A renormalized lower bound for a spin-½ chain with XXZ, XZ and ZZ terms

Each site n ∈ ℤ has a spin ½, with Pauli matrices Xₙ, Yₙ, Zₙ, and

H = Σₙ [XₙXₙ₊₁Zₙ₊₂ − 0.25 XₙZₙ₊₁ − 0.5 ZₙZₙ₊₁].

Bound the ground-state energy per site, e, by consistent marginals that a matrix-product tensor compresses.

Bounds are rounded outwards (lower ones down, upper ones up). Gaps come from the printed numbers.

Take the matrix-product state with A(↑) = [[−3, −5], [−5, 4]] and A(↓) = [[12, −1], [−1, 0]]. On the entries 11, 12, 22 of a symmetric M, its transfer map M → ΣAMAᵀ is [[153, 6, 26], [3, 14, −20], [26, −40, 16]], with leading eigenvalue 157.77. Contracting with the fixed point [[0.844, −0.004], [−0.004, 0.156]] (shown rounded) on both sides gives ⟨XₙXₙ₊₁Zₙ₊₂⟩ = −0.3728, ⟨XₙZₙ₊₁⟩ = 0.2595 and ⟨ZₙZₙ₊₁⟩ = 0.7355, so e ≤ −0.8054. Bond dimension χ = 48 gives e ≤ −0.8320. The best product state found has −0.7334, which puts the correlation energy at about 0.0986. Gaps to −0.8320, in brackets below, are fractions of that.

Minimizing the energy over density matrices of a window whose left and right marginals agree gives e ≥ −1.144 on 3 sites (316%), −1.014 on 4 (185%), −0.846 on 5 (14%), −0.844 on 6 (12%) and −0.844 on 7 (12%), the last in 3 s.

Beyond six sites, keep only ω = (1⊗W⊗1)ρ(1⊗W⊗1)ᵀ, of side 4χ², where W sends the inner spins to the product of their matrices: ↑↑ → [[34, −5], [−5, 41]], ↑↓ → [[−31, 3], [−64, 5]], ↓↑ → [[−31, −64], [3, 5]], ↓↓ → [[145, −12], [−12, 1]], and so on. If R and L multiply in one more spin's matrix on the right and on the left, the next length's ω′ ⪰ 0 has tr_right ω′ = (1⊗R)ω(1⊗R)ᵀ and tr_left ω′ = (L⊗1)ω(L⊗1)ᵀ. The true state meets all these conditions whatever the tensor, so each entry below is a lower bound on e. A column ends when it stalls, closes the gap or grows costly.

sites | side of ρ | the tensor above | a χ = 3 tensor with energy −0.8309 | a χ = 4 tensor with energy −0.8314
8 | 256 | −0.844 (12%), 0.1 s | −0.8376 (5.7%), 0.4 s | −0.8358 (3.9%), 4 s
12 | 4096 | −0.844 (12%), 0.3 s | −0.8371 (5.2%), 1 s | −0.83381 (1.8%), 11 s
16 | 65536 | not run | −0.8371 (5.2%), 3 s | −0.8338 (1.8%), 20 s

Compression leaves a gap of 0.0018 at best in this table, 6.7 times smaller than the 0.0120 of seven full sites. A random χ = 2 tensor gives −0.8408 (8.9%) on 12 sites, which beats the tensor above there. Altogether −0.8338 ≤ e ≤ −0.8320. The lower bound comes from the table's entry for 16 sites and χ = 4, and the upper from the state with χ = 48, by separate certificates that are not printed.

uncertified mean | optimum on 16 sites, χ = 4 | a trial state of large χ
XₙXₙ₊₁Zₙ₊₂ | −0.4341 | −0.4261
XₙZₙ₊₁ | 0.2531 | 0.2664
ZₙZₙ₊₁ | 0.6729 | 0.6786